Bounds on ground-state correlations in the Hubbard model on the zigzag ladder at n = 3/5

Spin-½ electrons move on an infinite one-dimensional lattice. The bonds are of two types:
  α (first neighbours): j–(j+1), with t = 1
  β (second neighbours): j–(j+2), with t = 0.8
Each site has four bonds.

  H = −Σ_bonds t T_ij + Σ_sites U d_i,

with T_ij = Σ_σ (c†_iσ c_jσ + h.c.), n_i = n_i↑ + n_i↓ and d_i = n_i↑ n_i↓. Here U = 6. There are n = 3/5 electrons per site, and e is the ground-state energy per site. What can be proved about ⟨d_0⟩ and ⟨S_0·S_1⟩, with S_i the spin at i, and about other local means, in any ground state averaged over the translations and point symmetries of H?

Bounds and proved ranges are rounded outwards (lower ends down, upper ends up), and a tiny safety margin can shift even round values. Percentages and ratios come from the printed numbers.

Averaging also over spin rotations changes none of the means bounded here. The state's expectation values (moments) have the given density, and obey four more kinds of constraint. Minimizing and maximizing a mean over all symmetric moments that do so is a semidefinite program, whose dual certifies the range.

Positivity: ⟨O†O⟩ ≥ 0 for every O on one bond, and for all linear combinations of the following. Operators are taken from windows: those of radius 0 to 2, counted in bonds, around the site 0 hold 1, 5 and 9 sites. The largest supplies c_i; b_i. That of radius 1 supplies S_i; {n_i, n_i²}; c_i c_i; c†_i c_j; c_i c_j; ñ_i c_j; S_i c_j; c†_i c_j c_j; S_i S_j; S_i c_l; ñ_i c_l. Here a pair i, j is a bond; l is two bonds from i; ñ_i = n_i − 1; b_iσ = (2n_i,−σ − 1)c_iσ. Adjoints and all spin components are included. Positivity is also imposed for all O on the sites 0 1 2 3. These involve 729 moments and give e ≥ −1.2385.

Energy: a ground state lies below every trial state. Uncorrelated sites, filled at random so as to minimize just the on-site terms, have energy 0. A Hartree–Fock state in a tripled cell (local spins up to 0.18, hardly any net spin, densities that differ by up to 0.07 on equivalent sites) gives e ≤ −0.9804. Matrix-product states of bond dimension 16, 40 and 100 give e ≤ −1.1737, −1.1828 and −1.1848. So the moments' energy is held below −1.1848.

Stationarity: ⟨[H, O]⟩ = 0 for every number-conserving O. A search among O of low degree gave twelve independent equations with no new moments, raising the bound to −1.2383. Examples follow. We write P_ij = c†_i↑ c†_i↓ c_j↓ c_j↑ + h.c., X_ij = Σ_σ (c†_iσ c_jσ + h.c.) n_i,−σ, Y_ij = Σ_σ (c†_iσ c_jσ + h.c.)(n_i,−σ − n_j,−σ)², S_ij = ½ c†_i σ c_j + h.c. (σ being the Pauli matrices) and R_kij = c†_k↑ c†_k↓ (c_i↓ c_j↑ + c_j↓ c_i↑) + h.c.
O = Σ_σ n_i,−σ c†_iσ c_jσ − h.c., with i = 3, j = 2, gives after merging equivalent terms
  4⟨d_2⟩ − ⟨n_2 n_3⟩ + 4⟨S_2·S_3⟩ + 2⟨P_23⟩ + 0.8⟨X_23⟩ + 3⟨Y_23⟩ + ⟨X_13⟩ + 0.8⟨X_03⟩ − 0.4⟨n_1 T_23⟩ − 0.5⟨n_2 T_13⟩ + 1.6⟨S_1·S_23⟩ + 2⟨S_2·S_13⟩ + 0.8⟨R_123⟩ + ⟨R_213⟩ − 0.4⟨n_3 T_25⟩ + 1.6⟨S_3·S_25⟩ + 0.8⟨R_325⟩ = 0.
Without stationarity, the moments found at the lowest and highest ⟨d_0⟩ make it −0.96 and 0.90.
O = Σ_σ n_i,−σ c†_iσ c_jσ − h.c., with i = 4, j = 2, gives after merging equivalent terms
  3.2⟨d_2⟩ + ⟨X_23⟩ − 0.8⟨n_2 n_4⟩ + 3.2⟨S_2·S_4⟩ + 1.6⟨P_24⟩ + 3⟨Y_24⟩ + ⟨X_14⟩ + 0.8⟨X_04⟩ − 0.5⟨n_2 T_34⟩ + 2⟨S_2·S_34⟩ + ⟨R_234⟩ − 0.5⟨n_4 T_25⟩ + 2⟨S_4·S_25⟩ + ⟨R_425⟩ − 0.4⟨n_4 T_26⟩ + 1.6⟨S_4·S_26⟩ + 0.8⟨R_426⟩ = 0.
Without stationarity, the moments found at the lowest and highest ⟨d_0⟩ make it −0.48 and 0.47.

Stability: the state is a ground state of H − μN for some chemical potential μ, so ⟨O†[H − μN, O]⟩ ≥ 0. This is imposed for linear combinations of one-site operators from the window of radius 1. Since μ is unknown, they have to conserve N. For Hermitian O it is the sum rule ⟨[O, [H, O]]⟩ ≥ 0:
  O = d_0 gives 2⟨X_01⟩ + 1.6⟨X_02⟩ ≥ 0;
  O = n_0 gives 2⟨T_01⟩ + 1.6⟨T_02⟩ ≥ 0.

The table has the proved ranges as constraints are added, and then as some are weakened again.
constraints | ⟨d_0⟩ | ⟨S_0·S_1⟩ | seconds
single bonds and energy | 0.0000 to 0.1615 | −0.437 to 0.095 | 0.1
positivity and energy | 0.0110 to 0.0571 | −0.184 to −0.080 | 8
+ stationarity | 0.0238 to 0.0414 | −0.169 to −0.084 | 8
+ stability | 0.0238 to 0.0414 | −0.169 to −0.084 | 9
all four, with the mean-field ceiling −0.9804 | 0.0104 to 0.0684 | −0.192 to 0.028 | 9
no energy ceiling | 0.0000 to 0.3001 | −0.248 to 0.151 | 7
no energy ceiling and no stability | 0.0000 to 0.3001 | −0.248 to 0.151 | 7
For ⟨d_0⟩, stationarity narrows the range by 62%. With no ceiling it is 17 times as wide. For ⟨S_0·S_1⟩, stationarity narrows the range by 18%. With no ceiling it is 4.7 times as wide.

With all constraints, the proved ranges are these, beside uncertified values.
mean | bonds apart | proved range | best trial state | mean field
⟨d_0⟩ | 0 | 0.0238 to 0.0414 | 0.0305 | 0.0758
⟨T_01⟩ | 1 | 0.768 to 0.949 | 0.916 | 0.959
⟨T_02⟩ | 1 | 0.525 to 0.727 | 0.565 | 0.595
⟨T_03⟩ | 2 | 0.030 to 0.246 | 0.123 | 0.131
⟨T_04⟩ | 2 | −0.332 to 0.021 | −0.158 | −0.132
⟨S_0·S_1⟩ | 1 | −0.169 to −0.084 | −0.143 | −0.093
⟨S_0·S_2⟩ | 1 | −0.122 to −0.003 | −0.040 | −0.040
⟨S_0·S_4⟩ | 2 | −0.137 to 0.078 | −0.002 | −0.009
⟨S_0·S_3⟩ | 2 | −0.089 to 0.063 | 0.006 | 0.013
⟨n_0 n_1⟩ | 1 | 0.239 to 0.322 | 0.280 | 0.241
⟨n_0 n_2⟩ | 1 | 0.260 to 0.365 | 0.320 | 0.314
⟨n_0 n_3⟩ | 2 | 0.266 to 0.440 | 0.354 | 0.358
⟨n_0 n_4⟩ | 2 | 0.242 to 0.461 | 0.355 | 0.356
⟨P_01⟩ | 1 | 0.030 to 0.063 | 0.046 | 0.111
⟨P_02⟩ | 1 | −0.002 to 0.041 | 0.017 | 0.043
⟨P_03⟩ | 2 | −0.039 to 0.039 | 0.0002 | 0.002

The sign of the spin correlation is antiferromagnetic for ⟨S_0·S_1⟩ and ⟨S_0·S_2⟩, and left open for ⟨S_0·S_4⟩ and ⟨S_0·S_3⟩. The ranges prove, for instance, ⟨T_01⟩ > ⟨T_02⟩. They exclude the mean-field value of ⟨d_0⟩, ⟨T_01⟩, ⟨P_01⟩ and ⟨P_02⟩. The energy itself is known to 4.5% of the 1.1848 gained over the uncorrelated sites: −1.2383 ≤ e ≤ −1.1848.